A ground-state bootstrap for the bond-alternating XXZ chain

Each cell n ∈ ℤ has two spins ½, with Pauli matrices (Xₙ, Yₙ, Zₙ) and (X′ₙ, Y′ₙ, Z′ₙ), and

H = Σₙ [XₙX′ₙ + YₙY′ₙ + ZₙZ′ₙ + 0.75 (X′ₙXₙ₊₁ + Y′ₙYₙ₊₁) − 0.5 Z′ₙZₙ₊₁].

Without a trial state, bound ⟨ZₙZ′ₙ⟩ and the energy per cell, e, in every translation-invariant ground state.

Bounds are rounded outwards (lower ones down, upper ones up). Widths and percentages come from the printed bounds.

A ground state is stationary and no local operator A can lower its energy, so ⟨[H, A]⟩ = 0 and ⟨A†[H, A]⟩ ≥ 0. For example,

[H, Xₙ] = 2i(−0.75Y′ₙ₋₁Zₙ − 0.5Z′ₙ₋₁Yₙ + YₙZ′ₙ − ZₙY′ₙ),
[H, Zₙ] = 2i(−0.75X′ₙ₋₁Yₙ + 0.75Y′ₙ₋₁Xₙ + XₙY′ₙ − YₙX′ₙ),
[H, X′ₙ] = 2i(−YₙZ′ₙ + ZₙY′ₙ − 0.5Y′ₙZₙ₊₁ − 0.75Z′ₙYₙ₊₁),
[H, Z′ₙ] = 2i(−XₙY′ₙ + YₙX′ₙ + 0.75X′ₙYₙ₊₁ − 0.75Y′ₙXₙ₊₁).

A semidefinite program over locally translation-invariant density matrices on four spins (ordered 1, 1′, 2, …) gives only ⟨ZₙZ′ₙ⟩ ≤ 1. Each line adds one equation, or the real part of one inequality, rescaled and with its strings translated to the origin. It was picked for its gain and brevity, from up to 12 violated ones tried at that step. Its value at the previous optimum and the program's new bound follow.
- A = Y₁ − Y′₁ + iX₁Z′₁: ⟨20X₁X′₁ − 16Y₁Y′₁ + 20Z₁Z′₁ + 9X′₁X₂ + 6Y′₁Y₂ − 6Z′₁Z₂ + 6X₁X₂ − 4Z′₁Z′₂⟩ ≤ −16 (was 20.00), and still ⟨ZₙZ′ₙ⟩ ≤ 1.
- A = X₁ − X′₁ + iZ₁Y′₁: ⟨16X₁X′₁ − 20Y₁Y′₁ − 20Z₁Z′₁ − 6X′₁X₂ − 9Y′₁Y₂ + 6Z′₁Z₂ + 4Z₁Z₂ − 6Y′₁Y′₂⟩ ≥ 16 (was −51.06), and now ⟨ZₙZ′ₙ⟩ ≤ −0.318.
- A = Z₁ − Z′₁ + 2iY₁X′₁: ⟨16X₁X′₁ + 16Y₁Y′₁ − 16Z₁Z′₁ + 9X′₁X₂ + 9Y′₁Y₂ − 8Z′₁Z₂ + 6Y₁Y₂ + 6X′₁X′₂⟩ ≤ −16 (was −2.32), and now ⟨ZₙZ′ₙ⟩ ≤ −0.375.
- A = 2X₁ − X′₁ + 2iZ₁Y′₁: ⟨48X₁X′₁ − 52Y₁Y′₁ − 52Z₁Z′₁ − 24X′₁X₂ − 27Y′₁Y₂ + 18Z′₁Z₂ + 8Z₁Z₂ − 24Y′₁Y′₂⟩ ≥ 48 (was 40.61), and now ⟨ZₙZ′ₙ⟩ ≤ −0.460.

Starting afresh from e ≤ 2.575:
- A = Z′₁ − Z₂ − iX′₁Y₂: ⟨12X₁X′₁ + 12Y₁Y′₁ + 8Z₁Z′₁ + 15X′₁X₂ + 15Y′₁Y₂ − 12Z′₁Z₂ + 8Y₁Y₂ + 8X′₁X′₂⟩ ≤ −12 (was 52.48), and now e ≤ 0.450.
- A = 2Y′₁ − iX₁Z′₁ + iZ₁X′₁: ⟨16X₁X′₁ − 16Y₁Y′₁ + 16Z₁Z′₁ + 9X′₁X₂ + 6Y′₁Y₂ − 6Z′₁Z₂ + 6X₁X₂ − 3Y₁Y₂ − 4Z₁Z₂ − 3Y′₁Y′₂⟩ ≤ −16 (was 7.93), and now e ≤ 0.266.
- A = X′₁Z₂ − 2Z′₁X₂: ⟨20X₁X′₁ + 40Y₁Y′₁ + 20Z₁Z′₁ + 7X′₁X₂ + 2Z′₁Z₂ − 16Y₁Y₂ − 16Y′₁Y′₂⟩ ≤ 0 (was 70.19), and now e ≤ −0.377.
The short conditions tried left ⟨ZₙZ′ₙ⟩ ≥ −1 almost or wholly unchanged.

The state may be averaged over complex conjugation and over the Pauli strings that commute with H, which settles many equations. With the remaining ones that fit the window (for single strings A within it), and the inequalities of all A on k adjacent spins, the bounds are as follows. Widths are those of e, relative to the estimate |e| ≈ 3.14946 from the trial state below.

spins | k | equations | ⟨ZₙZ′ₙ⟩ | e | width / |e| | time
3 | 1 | 0 | −1 to 0.644 | −3.254 to 0.001 | 103% | 0.07 s
4 | 2 | 0 | −1 to −0.738 | −3.254 to −2.971 | 9.0% | 0.1 s
5 | 3 | 12 | −0.960 to −0.879 | −3.166 to −3.058 | 3.4% | 0.3 s
6 | 4 | 36 | −0.957 to −0.929 | −3.1634 to −3.133 | 0.97% | 13 s

A matrix-product state of bond dimension 32 has ⟨ZₙZ′ₙ⟩ = −0.9436 and proves e ≤ −3.14946. On six spins:

conditions | ⟨ZₙZ′ₙ⟩
equations only | −0.988 to 1
equations, k = 1 | −0.988 to 0.637
equations, k = 2 | −0.958 to −0.841
equations, k = 3 | −0.957 to −0.880
equations, k = 4 | −0.957 to −0.929
e ≤ −3.14946 only | −0.972 to −0.875
equations, k = 4, e ≤ −3.14946 | −0.947 to −0.929

The interval from commutators, of width 0.028, is 3.5 times narrower than the one from the trial energy, of width 0.097. On six spins positivity alone gives e ≥ −3.1667, and commutators raise that to −3.1634, closing about 19% of its gap to −3.14946. Without a trial state, the best bounds are −0.957 ≤ ⟨ZₙZ′ₙ⟩ ≤ −0.929 and −3.1634 ≤ e ≤ −3.133. They come from the first table's row for six spins. The programs' certificates are not printed.